The zero-point energy of springs on a graph of five sites and seven bonds

Each site has a position x and a momentum p = −i∂/∂x. Enclose the lowest eigenvalue E₀ of
  (a) 2H = Σ pᵢ² + 2x₁² + 2x₂² + 2x₃² + 4x₄² + x₅² + (x₁ − x₂)² + (x₁ − x₃)² + (x₁ − x₄)² + (x₂ − x₃)² + (x₂ − x₄)² + (x₃ − x₄)² + 2(x₄ − x₅)²
  (b) 2H = Σ pᵢ² + x₁² + x₂² + x₃² + x₄² + x₅² + 2(x₁ − x₂)² + 2(x₁ − x₃)² + 2(x₁ − x₄)² + 2(x₂ − x₃)² + 2(x₂ − x₄)² + 2(x₃ − x₄)² + 2(x₄ − x₅)²
  (c) 2H = Σ pᵢ² + 3x₁² + 3x₂² + 3x₃² + 2x₄² + 3x₅² + 3(x₁ − x₂)² + (x₁ − x₃)² + 3(x₁ − x₄)² + (x₂ − x₃)² + 3(x₂ − x₄)² + 4(x₃ − x₄)² + 3(x₄ − x₅)²

Bounds are rounded outwards (lower ones down, upper ones up), and the rounded matrix W has its diagonal lowered where the proof needs it. Percentages come from the rounded numbers as printed.

(a) The potential is xᵀKx/2, with K = [[5, −1, −1, −1, 0], [−1, 5, −1, −1, 0], [−1, −1, 5, −1, 0], [−1, −1, −1, 9, −2], [0, 0, 0, −2, 3]]. Dropping the springs gives E₀ ≥ 3/2 + 3√2/2 ≥ 3.6213, and a product of Gaussians gives E₀ ≤ ½Σ√Kᵢᵢ = 3/2 + √3/2 + 3√5/2 ≤ 5.7202. The exact answer is ½ tr √K, so let W be a rounded, symmetric √K. With A = ∇ + Wx and R = K − W², 2H = A†·A + ΣWᵢᵢ + xᵀRx. If R is diagonally dominant then R ⪰ 0, and ½ tr W is a lower bound. The energy of the state exp(−xᵀWx/2) exceeds that by ¼ tr(RW⁻¹), which is at most (tr R)/(4w) if W ⪰ w > 0.

Take W = [[2, −0.3, −0.3, −0.2, 0], [−0.3, 2, −0.3, −0.2, 0], [−0.3, −0.3, 2, −0.2, 0], [−0.2, −0.2, −0.2, 2.8, −0.4], [0, 0, 0, −0.4, 1.5]].
Then R = [[0.78, 0.07, 0.07, −0.16, −0.08], [0.07, 0.78, 0.07, −0.16, −0.08], [0.07, 0.07, 0.78, −0.16, −0.08], [−0.16, −0.16, −0.16, 0.88, −0.28], [−0.08, −0.08, −0.08, −0.28, 0.59]], whose diagonal dominates by 0.4, 0.4, 0.4, 0.12, 0.07. So E₀ ≥ 5.15. Gershgorin's discs give w = 1.1, and E₀ ≤ 5.15 + 3.81/(4·1.1) = 2647/440 ≤ 6.0160, which does not improve on the earlier upper bound.

Take W = [[2.1, −0.25, −0.25, −0.2, −0.05], [−0.25, 2.1, −0.25, −0.2, −0.05], [−0.25, −0.25, 2.1, −0.2, −0.05], [−0.2, −0.2, −0.2, 2.85, −0.45], [−0.05, −0.05, −0.05, −0.45, 1.55]].
Then R = [[0.4225, −0.055, −0.055, −0.1325, 0.0675], [−0.055, 0.4225, −0.055, −0.1325, 0.0675], [−0.055, −0.055, 0.4225, −0.1325, 0.0675], [−0.1325, −0.1325, −0.1325, 0.555, −0.05], [0.0675, 0.0675, 0.0675, −0.05, 0.3875]], whose diagonal dominates by 0.1125, 0.1125, 0.1125, 0.1075, 0.135. So E₀ ≥ 5.35. Gershgorin's discs give w = 0.95, and E₀ ≤ 5.35 + 2.21/(4·0.95) = 1127/190 ≤ 5.9316, which does not improve on the earlier upper bound.

Hence 5.35 ≤ E₀ ≤ 5.7202, a gap of 18% of the upper bound on what the springs add (5.7202 − 3.6213 = 2.0989). Numerically (uncertified) E₀ ≈ 5.6038, so the lower bound has 69% of the slack.

(b) Now K = [[7, −2, −2, −2, 0], [−2, 7, −2, −2, 0], [−2, −2, 7, −2, 0], [−2, −2, −2, 9, −2], [0, 0, 0, −2, 3]]. Without springs, E₀ ≥ 5/2 = 2.5, and a product of Gaussians gives E₀ ≤ ½Σ√Kᵢᵢ = 3/2 + √3/2 + 3√7/2 ≤ 6.3347.

Keeping only the diagonal and the bonds, take W = [[2.3, −0.5, −0.5, −0.5, 0], [−0.5, 2.3, −0.5, −0.5, 0], [−0.5, −0.5, 2.3, −0.5, 0], [−0.5, −0.5, −0.5, 2.7, −0.5], [0, 0, 0, −0.5, 1.3]].
Then R = [[0.96, −0.2, −0.2, 0, −0.25], [−0.2, 0.96, −0.2, 0, −0.25], [−0.2, −0.2, 0.96, 0, −0.25], [0, 0, 0, 0.71, 0], [−0.25, −0.25, −0.25, 0, 1.06]], whose diagonal dominates by 0.31, 0.31, 0.31, 0.71, 0.31. So E₀ ≥ 5.45. Gershgorin's discs give w = 0.7, and E₀ ≤ 5.45 + 4.65/(4·0.7) = 1991/280 ≤ 7.1108, which does not improve on the earlier upper bound.

Take W = [[2.48, −0.48, −0.48, −0.46, −0.06], [−0.48, 2.48, −0.48, −0.46, −0.06], [−0.48, −0.48, 2.48, −0.46, −0.06], [−0.46, −0.46, −0.46, 2.84, −0.46], [−0.06, −0.06, −0.06, −0.46, 1.64]].
Then R = [[0.1736, −0.0648, −0.0648, −0.022, −0.022], [−0.0648, 0.1736, −0.0648, −0.022, −0.022], [−0.0648, −0.0648, 0.1736, −0.022, −0.022], [−0.022, −0.022, −0.022, 0.088, −0.022], [−0.022, −0.022, −0.022, −0.022, 0.088]], whose diagonal dominates by 0, 0, 0, 0, 0. So E₀ ≥ 5.96. Gershgorin's discs give w = 1, and E₀ ≤ 5.96 + 0.6968/(4·1) = 6.1342.

Hence 5.96 ≤ E₀ ≤ 6.1342, a gap of 4.8% of the upper bound on what the springs add (6.1342 − 2.5 = 3.6342). Numerically E₀ ≈ 6.0243, so the upper bound has 63% of the slack.

(c) Now K = [[10, −3, −1, −3, 0], [−3, 10, −1, −3, 0], [−1, −1, 9, −4, 0], [−3, −3, −4, 15, −3], [0, 0, 0, −3, 6]]. Without springs, E₀ ≥ √2/2 + 2√3 ≥ 4.1712, and a product of Gaussians gives E₀ ≤ ½Σ√Kᵢᵢ = 3/2 + √6/2 + √10 + √15/2 ≤ 7.8236.

Keeping only the diagonal and the bonds, take W = [[2.8, −0.5, −0.2, −0.5, 0], [−0.5, 2.8, −0.2, −0.5, 0], [−0.2, −0.2, 2.6, −0.6, 0], [−0.5, −0.5, −0.6, 3.6, −0.5], [0, 0, 0, −0.5, 2.2]].
Then R = [[1.62, −0.49, −0.32, −0.17, −0.25], [−0.49, 1.62, −0.32, −0.17, −0.25], [−0.32, −0.32, 1.8, −0.48, −0.3], [−0.17, −0.17, −0.48, 0.93, −0.1], [−0.25, −0.25, −0.3, −0.1, 0.91]], whose diagonal dominates by 0.39, 0.39, 0.38, 0.01, 0.01. So E₀ ≥ 7. Gershgorin's discs give w = 1.5, and E₀ ≤ 7 + 6.88/(4·1.5) = 611/75 ≤ 8.1467, which does not improve on the earlier upper bound.

Take W = [[3, −0.55, −0.25, −0.5, −0.05], [−0.55, 3, −0.25, −0.5, −0.05], [−0.25, −0.25, 2.85, −0.65, −0.05], [−0.5, −0.5, −0.65, 3.65, −0.5], [−0.05, −0.05, −0.05, −0.5, 2.35]].
Then R = [[0.3825, −0.015, −0.0025, −0.1375, −0.0225], [−0.015, 0.3825, −0.0025, −0.1375, −0.0225], [−0.0025, −0.0025, 0.3275, −0.05, −0.09], [−0.1375, −0.1375, −0.05, 0.505, −0.0825], [−0.0225, −0.0225, −0.09, −0.0825, 0.22]], whose diagonal dominates by 0.205, 0.205, 0.1825, 0.0975, 0.0025. So E₀ ≥ 7.425. Gershgorin's discs give w = 1.5, and E₀ ≤ 7.425 + 1.8175/(4·1.5) ≤ 7.7280.

Hence 7.425 ≤ E₀ ≤ 7.7280, a gap of 8.5% of the upper bound on what the springs add (7.728 − 4.1712 = 3.5568). Numerically E₀ ≈ 7.5712, so the upper bound has 52% of the slack.